Casimir bounds for Mn₁₀Fe₂ as a 12-site fragment of the simple cubic lattice

Sites 1…5, 7, 8, 10, 11, 12 are Mn³⁺ (s = 2); sites 6, 9 are Fe³⁺ (s = 5/2). H = Σ J Sᵢ·Sⱼ over 17 bonds (model values, cm⁻¹):
J = 30 on 1–6, 4–9, 5–6, 6–7, 6–11, 8–9, 9–10, 9–12
J = 10 on 6–9
J = 4 on 1–2, 1–4, 2–7, 3–4, 3–8, 5–8, 7–10, 11–12
Bound E₀, the lowest of its 3.5×10⁸ energies, by splitting H into solvable pieces.

Bounds, including those in the coupled state's steps, are rounded outwards (lower ones down, upper ones up). Gaps, the slack and its shares come from the printed numbers.

If H is a sum of pieces, E₀ is at least the sum of their lowest eigenvalues. S(A) sums the spins on the sites A, so S(A)² = Σ s(s+1) + 2Σ Sᵢ·Sⱼ. Two such spins of sizes a and b, coupled to c (written a ⊗ b → c), have S(A)·S(B) = [c(c+1) − a(a+1) − b(b+1)]/2. Images are under (1 4)(2 3)(5 10)(6 9)(7 8)(11 12).

Minimizing each bond, E₀ ≥ −8×4×2×(2 + 1) − 8×30×2×(5/2 + 1) − 10×(5/2)×(5/2 + 1) = −1959.5. That would need S₆·S(1,5,7,9,11) = −4×7 − 8.75 = −36.75, below its minimum −28.75.

A star is a site with some of its neighbours. A linear program shares the couplings among stars:
  5 S₆·S(1,5,7,9,11) ≥ −5×(5/2)×(21/2 + 1) = −143.75; likewise S₉·S(4,6,8,10,12)
  23 S₆·S(1,5,7,11) ≥ −23×(5/2)×(8 + 1) = −517.5; likewise S₉·S(4,8,10,12)
  2 S₁·S(2,4,6) ≥ −2×2×(13/2 + 1) = −30; likewise S₄·S(1,3,9)
  2 S₇·S(2,6,10) ≥ −2×2×(13/2 + 1) = −30; likewise S₈·S(3,5,9)
  2 S₂·S(1,7) ≥ −2×2×(4 + 1) = −20; likewise S₃·S(4,8)
  2 S₅·S(6,8) ≥ −2×2×(9/2 + 1) = −22; likewise S₁₀·S(7,9)
  2 S₁₁·S(6,12) ≥ −2×2×(9/2 + 1) = −22; likewise S₁₂·S(9,11)
Pairs in several pieces get their full J: 2×2 = 4 on 1–2, 1–4, 2–7, 5–8, 11–12; 23 + 5 + 2 = 30 on 1–6, 5–6, 6–7, 6–11; 2×5 = 10 on 6–9 (and pairs equivalent by symmetry). So E₀ ≥ −2×143.75 − 2×517.5 − 2×30 − 2×30 − 2×20 − 2×22 − 2×22 = −1570.5. Bicliques such as S(1,7)·S(2,6) gain nothing.

Any state's mean energy bounds E₀ from above. A collinear state with 2, 4, 6, 8, 10, 12 down satisfies every bond and gives −8×150 − 62.5 − 8×16 = −1390.5. In a coupled state Sᵢ acts as gᵢS(A) (projection theorem), with g = 1 at first. Joining A to B adds the energy K times the product S(A)·S(B), where K = Σ J gᵢgⱼ over the bonds between them:
  Align S(1,5,7,11) to 8: g = 1/4.
  Align S(4,8,10,12) to 8: g = 1/4.
  S(4,8,10,12) with S₉, 8 ⊗ 5/2 → 11/2: product (35.75 − 72 − 8.75)/2 = −22.5, K = 4×30×(1/4) = 30, energy −675; g scales by (72 − 22.5)/35.75 = 18/13 and −5/13.
  S₂ with S(4,8,9,10,12), 2 ⊗ 11/2 → 15/2: product (63.75 − 6 − 35.75)/2 = 11, K = 0, energy 0; g scales by (6 + 11)/63.75 = 4/15 and 11/15.
  S(2,4,8,9,10,12) with S₃, 15/2 ⊗ 2 → 11/2: product (35.75 − 63.75 − 6)/2 = −17, K = 2×4×(33/130) = 132/65, energy −2244/65; g scales by (63.75 − 17)/35.75 = 17/13 and −4/13.
  S(2,3,4,8,9,10,12) with S₆, 11/2 ⊗ 5/2 → 8: product (72 − 35.75 − 8.75)/2 = 13.75, K = 10×(−187/507) = −1870/507, energy < −50.7; g scales by (35.75 + 13.75)/72 = 11/16 and 5/16.
  S(1,5,7,11) with S(2,3,4,6,8,9,10,12), 8 ⊗ 8 → 0: product (0 − 72 − 72)/2 = −72, K = 2×4×(187/780)×(1/4) + 4×4×(6171/27040)×(1/4) + 4×30×(1/4)×(5/16) > 10.767, energy < −775.2.
So E₀ ≤ −675 − 2244/65 − 50.7 − 775.2 < −1535.4, with S = 0.

method | certified E₀ | relative gap to −1542.03
17 bonds | ≥ −1959.5 | 27%
+ 74 stars | ≥ −1570.5 | 1.8%
+ 6 bicliques | ≥ −1570.5 | 1.8%
+ mixtures of S(A)², S(B)², S(A)·S(B) on pairs, ≤ 6 connected sites, stars or bicliques (0.4 s) | ≥ −1570.5 | 1.8%
SDP, ⟨O†O⟩ ≥ 0 for O linear in the spins (36 moments, <0.1 s) | ≥ −2018.5 | 31%
SDP, O quadratic (1167 moments, 1 s) | ≥ −1542.41 | 0.025%
collinear | ≤ −1390.5 | 9.8%
coupled | ≤ −1535.4 | 0.43%
matrix-product state (80 multiplets kept, S = 0, 3 s) | ≤ −1542.03 | 0

Uncertified ⟨Sᵢ·Sⱼ⟩, averaged over images, in the matrix-product state (coupled state in brackets): −4.54 (−4.32) on 1–2, −4.18 (−4.11) on 1–4, −5.58 (−5.63) on 1–6, −4.53 (−4.32) on 2–7, −5.63 (−5.63) on 5–6, −4.26 (−4.11) on 5–8, −5.58 (−5.63) on 6–7, −5.65 (−5.07) on 6–9, −5.62 (−5.63) on 6–11, −4.34 (−4.11) on 11–12. The last split's slack, −1542.03 + 1570.5 = 28.47, divides among its pieces by how far their means in that state (from unrounded correlations) exceed their minima:
piece | mean | minimum | share with images
5 S₆·S(1,5,7,9,11) | −140.3 | −143.75 | 24%
2 S₅·S(6,8) | −19.8 | −22 | 15%
2 S₁₁·S(6,12) | −19.94 | −22 | 14%
23 S₆·S(1,5,7,11) | −515.5 | −517.5 | 14%
2 S₂·S(1,7) | −18.15 | −20 | 13%
2 S₁·S(2,4,6) | −28.6 | −30 | 10%
2 S₇·S(2,6,10) | −28.75 | −30 | 9%
Rounding makes the shares total 99%.